Local energies for the spin-1 XXZ model on a triangle with a tail

The bonds ⟨ij⟩ are 1–2, 1–3, 2–3, 3–4. H = Σ J [Δ SᵢᶻSⱼᶻ − SᵢˣSⱼˣ − SᵢʸSⱼʸ], in the sector whose total Sᶻ is N below its maximum. Enclose the lowest eigenvalue E₀ for
  (a) N = 4; J = 2 on 1–2 and 4 elsewhere; Δ = 1/2
  (b) N = 4; J = 6 on 3–4 and 4 elsewhere; Δ = 1

Bounds are rounded outwards (lower ones down, upper ones up). Percentages come from the rounded numbers as printed.

(a) Label each site by its number m of steps down from Sᶻ = 1, and write each coefficient as ψ times the root of the product of the binomial coefficients C(2, m). No off-diagonal element is positive, so by Perron–Frobenius some ground state is nonnegative and has every symmetry. Up to the site permutation (1 2), and flipping all spins, the amplitudes (with their weights) are ψ₁ on 2200 (2), ψ₂ on 2110 (16), ψ₃ on 2101 (16), ψ₄ on 2020 (4), ψ₅ on 2011 (8), ψ₆ on 1120 (8), ψ₇ on 1111 (16). The weight w counts the configurations that share an amplitude, times that product. H is symmetric for the squared norm Σ wψ², and ⟨H⟩ = Σ wψ(Hψ)/Σ wψ². On the amplitudes, H acts as
  (Hψ)₁ = −ψ₁ − 16ψ₂
  (Hψ)₂ = −2ψ₁ − 2ψ₂ − 4ψ₃ − 2ψ₄ − 4ψ₆
  (Hψ)₃ = −4ψ₂ − 4ψ₃ − 4ψ₅ − 8ψ₇
  (Hψ)₄ = −8ψ₂ − 3ψ₄ − 8ψ₅ − 4ψ₆
  (Hψ)₅ = −8ψ₃ − 4ψ₄ − ψ₅ − 4ψ₇
  (Hψ)₆ = −8ψ₂ − 2ψ₄ − 2ψ₆ − 8ψ₇
  (Hψ)₇ = −8ψ₃ − 2ψ₅ − 4ψ₆
The row sums are −17, −14, −20, −23, −17, −20, −14, so E₀ ≥ −23 (Gershgorin).

For any positive ψ, the lowest level is a weighted average of the entry-by-entry ratios Hψ/ψ, as the overlap of ψ with that nonnegative ground state shows. So the least ratio is a lower bound (Barta), while ⟨H⟩ is an upper bound. ψ = (4, 4, 5, 6, 5, 5, 4) gives Hψ = (−68, −68, −88, −110, −85, −86, −70), with ratios of about −17, −17, −17.6, −18.33, −17, −17.2, −17.5. The least gives E₀ ≥ −55/3 ≥ −18.3334, and ⟨H⟩ = (−544 − 4352 − 7040 − 2640 − 3400 − 3440 − 4480)/(32 + 256 + 400 + 144 + 200 + 200 + 256) = −1079/62 ≤ −17.4032.

ψ = (8, 8, 10, 13, 10, 10, 8) gives Hψ = (−136, −138, −176, −223, −174, −174, −140), with ratios of about −17, −17.25, −17.6, −17.15, −17.4, −17.4, −17.5. The least gives E₀ ≥ −88/5 = −17.6, and ⟨H⟩ = (−2176 − 17664 − 28160 − 11596 − 13920 − 13920 − 17920)/(128 + 1024 + 1600 + 676 + 800 + 800 + 1024) ≤ −17.4084.

ψ = (49, 50, 64, 80, 63, 63, 51) gives Hψ = (−849, −866, −1116, −1396, −1099, −1094, −890), with ratios of about −17.33, −17.32, −17.44, −17.45, −17.44, −17.37, −17.45. The least gives E₀ ≥ −890/51 ≥ −17.4510, and ⟨H⟩ = (−83202 − 692800 − 1142784 − 446720 − 553896 − 551376 − 726240)/(4802 + 40000 + 65536 + 25600 + 31752 + 31752 + 41616) ≤ −17.4108.

Hence −17.4510 ≤ E₀ ≤ −17.4108, a gap of 0.28% of the trial energy's depth below the best unsymmetrized configuration (at −3). Numerically (uncertified) E₀ ≈ −17.4111, so the lower bound has over 99% of the slack.

(b) Now
  (Hψ)₁ = 2ψ₁ − 16ψ₂
  (Hψ)₂ = −2ψ₁ − 4ψ₂ − 6ψ₃ − 2ψ₄ − 4ψ₆
  (Hψ)₃ = −6ψ₂ − 8ψ₃ − 4ψ₅ − 8ψ₇
  (Hψ)₄ = −8ψ₂ − 10ψ₄ − 12ψ₅ − 8ψ₆
  (Hψ)₅ = −8ψ₃ − 6ψ₄ − 4ψ₅ − 8ψ₇
  (Hψ)₆ = −8ψ₂ − 4ψ₄ − 6ψ₆ − 12ψ₇
  (Hψ)₇ = −8ψ₃ − 4ψ₅ − 6ψ₆
The row sums are −14, −18, −26, −38, −26, −30, −18, so E₀ ≥ −38.

ψ = (2, 2, 3, 5, 3, 3, 2) gives Hψ = (−28, −52, −64, −126, −82, −78, −54), with ratios of about −14, −26, −21.33, −25.2, −27.33, −26, −27. The least gives E₀ ≥ −82/3 ≥ −27.3334, and ⟨H⟩ = (−112 − 1664 − 3072 − 2520 − 1968 − 1872 − 1728)/(8 + 64 + 144 + 100 + 72 + 72 + 64) = −3234/131 ≤ −24.6870.

ψ = (5, 7, 9, 19, 12, 12, 8) gives Hψ = (−102, −178, −226, −486, −298, −300, −192), with ratios of about −20.4, −25.43, −25.11, −25.58, −24.83, −25, −24. The least gives E₀ ≥ −486/19 ≥ −25.5790, and ⟨H⟩ = (−1020 − 19936 − 32544 − 36936 − 28608 − 28800 − 24576)/(50 + 784 + 1296 + 1444 + 1152 + 1152 + 1024) ≤ −24.9811.

ψ = (17, 28, 35, 78, 47, 47, 30) gives Hψ = (−414, −700, −876, −1944, −1176, −1178, −750), with ratios of about −24.35, −25, −25.03, −24.92, −25.02, −25.06, −25. The least gives E₀ ≥ −1178/47 ≥ −25.0639, and ⟨H⟩ = (−14076 − 313600 − 490560 − 606528 − 442176 − 442928 − 360000)/(578 + 12544 + 19600 + 24336 + 17672 + 17672 + 14400) ≤ −24.9982.

Hence −25.0639 ≤ E₀ ≤ −24.9982, a gap of 0.44% of the trial energy's depth below the best unsymmetrized configuration (at −10). Numerically E₀ ≈ −24.9985, so the lower bound has over 99% of the slack.